Consistent marginals for the spin-½ Heisenberg J₁–J₂ chain with four-spin exchange

Each site n ∈ ℤ has a spin Sₙ of length ½ (ħ = 1), and

H = Σₙ [−Sₙ·Sₙ₊₁ + Sₙ·Sₙ₊₂ − (Sₙ·Sₙ₊₁)(Sₙ₊₂·Sₙ₊₃)].

Bound the ground-state energy per site, e, by requiring a cluster's density matrix to look translation invariant.

Gaps and percentages come from the printed, rounded numbers, unless stated otherwise.

On S₁…S₅, sharing each term equally among its copies gives

K = −(1/4) (S₁·S₂ + S₂·S₃ + S₃·S₄ + S₄·S₅) + (1/3) (S₁·S₃ + S₂·S₄ + S₃·S₅) − (1/2) [(S₁·S₂)(S₃·S₄) + (S₂·S₃)(S₄·S₅)],

whose translates add up to H. The sectors of K begin at −17/24 ≈ −0.708 for total spin ½ (5 multiplets), −0.273 for 3/2 (4) and −0.0625 for 5/2 (1). So e ≥ −17/24 (bounds are verified and rounded outwards). Averaged over translations, the true state has the same reduced density matrix (marginal) on S₁…S₄ and S₂…S₅, and minimizing ⟨K⟩ under that condition raises the bound to −0.597. To see what matters, each row below requires one more operator to have the same mean on all its copies in the cluster. Each was picked for its gain and simplicity, from up to 13 tried at that step.

operator | copies' means in the previous optimal density matrix | e ≥ | part of the full gain so far
Sₙ·Sₙ₊₂ | −0.50, −0.75, −0.50 | −0.598 | 99%

The multipliers of these conditions add terms that cancel between translates. Rounded, they give the certificate

K′ = −0.25 S₁·S₂ − 0.25 S₂·S₃ − 0.25 S₃·S₄ − 0.25 S₄·S₅ + 0.55 S₁·S₃ − 0.1 S₂·S₄ + 0.55 S₃·S₅ − 0.5 (S₁·S₂)(S₃·S₄) − 0.5 (S₂·S₃)(S₄·S₅).

The sectors of K′ begin at −0.6 for total spin ½, −0.592 for 3/2 and −0.0625 for 5/2. So e ≥ −0.6. The last row's −0.598 uses the multipliers before rounding, and the full −0.597 uses all the conditions, in separate certificates.

On S₁…S₇, equal shares give −0.6079, and equal marginals on S₁…S₆ and S₂…S₇ give −0.5855.

operator | copies' means in the previous optimal density matrix | e ≥ | part of the full gain so far | lost if only this row is dropped (from unrounded values)
Sₙ·Sₙ₊₂ | −0.67, −0.50, −0.26, −0.50, −0.67 | −0.5867 | 95% | 6%
Sₙ·Sₙ₊₁ | 0.017, −0.005, −0.002, −0.002, −0.005, 0.017 | −0.5862 | 97% | 4%
(Sₙ·Sₙ₊₁)(Sₙ₊₂·Sₙ₊₃) | 0.090, 0.085, 0.085, 0.090 | −0.5855 | 100% | 3%

Rounded, the multipliers of these conditions give

K″ = −0.15 S₁·S₂ − 0.2 S₂·S₃ − 0.15 S₃·S₄ − 0.15 S₄·S₅ − 0.2 S₅·S₆ − 0.15 S₆·S₇ + 0.2 S₁·S₃ + 0.15 S₂·S₄ + 0.3 S₃·S₅ + 0.15 S₄·S₆ + 0.2 S₅·S₇ − 0.1 (S₁·S₂)(S₃·S₄) − 0.4 (S₂·S₃)(S₄·S₅) − 0.4 (S₃·S₄)(S₅·S₆) − 0.1 (S₄·S₅)(S₆·S₇).

The sectors of K″ begin at −0.5859 for total spin ½, −0.555 for 3/2, −0.262 for 5/2 and −0.0625 for 7/2. So e ≥ −0.5859. The last row's −0.5855 uses the multipliers before rounding, in a separate certificate.

Matrix-product states of bond dimension χ give e ≤ −0.387 (χ = 2), −0.494 (χ = 4), −0.505 (χ = 8), −0.513 (χ = 16) and −0.514 (χ = 32). The best product state found has −0.313, so the correlation energy is about 0.201. The table's three lower bounds impose no condition, equal means for the terms of H, and equal marginals. The gap from the third to −0.514 is given relative to the correlation energy.

cluster | states | no condition | terms of H | marginals | gap | time
S₁…S₄ | 16 | −0.942 | −0.9375 | −0.9375 | 211% | 0.03 s
S₁…S₅ | 32 | −17/24 | −0.597 | −0.597 | 41% | 0.06 s
S₁…S₆ | 64 | −0.620 | −0.594 | −0.593 | 39% | 0.07 s
S₁…S₇ | 128 | −0.6079 | −0.5855 | −0.5855 | 36% | 0.09 s
S₁…S₈ | 256 | −0.633 | −0.5855 | −0.5855 | 36% | 0.1 s
S₁…S₉ | 512 | −0.595 | −0.549 | −0.545 | 15% | 0.4 s
S₁…S₁₀ | 1024 | −0.575 | −0.548 | −0.544 | 15% | 4 s

Hence −0.544 ≤ e ≤ −0.514. The lower bound comes from the marginals on S₁…S₁₀, by a separate certificate that is not printed. On S₁…S₁₀, operators outside H close 12% of the gap left at −0.548.

uncertified mean | optimum on 5 spins | on 10 | trial state
Sₙ·Sₙ₊₁ | 0.011 | 0.004 | 0.011
Sₙ·Sₙ₊₂ | −0.494 | −0.465 | −0.437
(Sₙ·Sₙ₊₁)(Sₙ₊₂·Sₙ₊₃) | 0.092 | 0.075 | 0.067

The optimum has entropy 2.08 bits on S₁…S₅ but 2.39 on S₁…S₄, a drop that no translation-invariant state can have. On S₁…S₁₀ the drop is 0.31 bits.

With coefficient g on O = (Sₙ·Sₙ₊₁)(Sₙ₊₂·Sₙ₊₃), equal marginals within S₁…S₈ and freshly optimized trial states with χ ≤ 16 give:

g | e ≥ | e ≤ | product state | gap | ⟨O⟩ at the optimum | in the trial state
−0.25 | −0.526 | −0.469 | −0.282 | 30% | 0.072 | 0.053
−0.5 | −0.545 | −0.482 | −0.283 | 32% | 0.077 | 0.056
−1 | −0.5855 | −0.513 | −0.313 | 36% | 0.088 | 0.066
−1.5 | −0.633 | −0.549 | −0.344 | 41% | 0.101 | 0.085
−2 | −0.688 | −0.598 | −0.375 | 40% | 0.118 | 0.114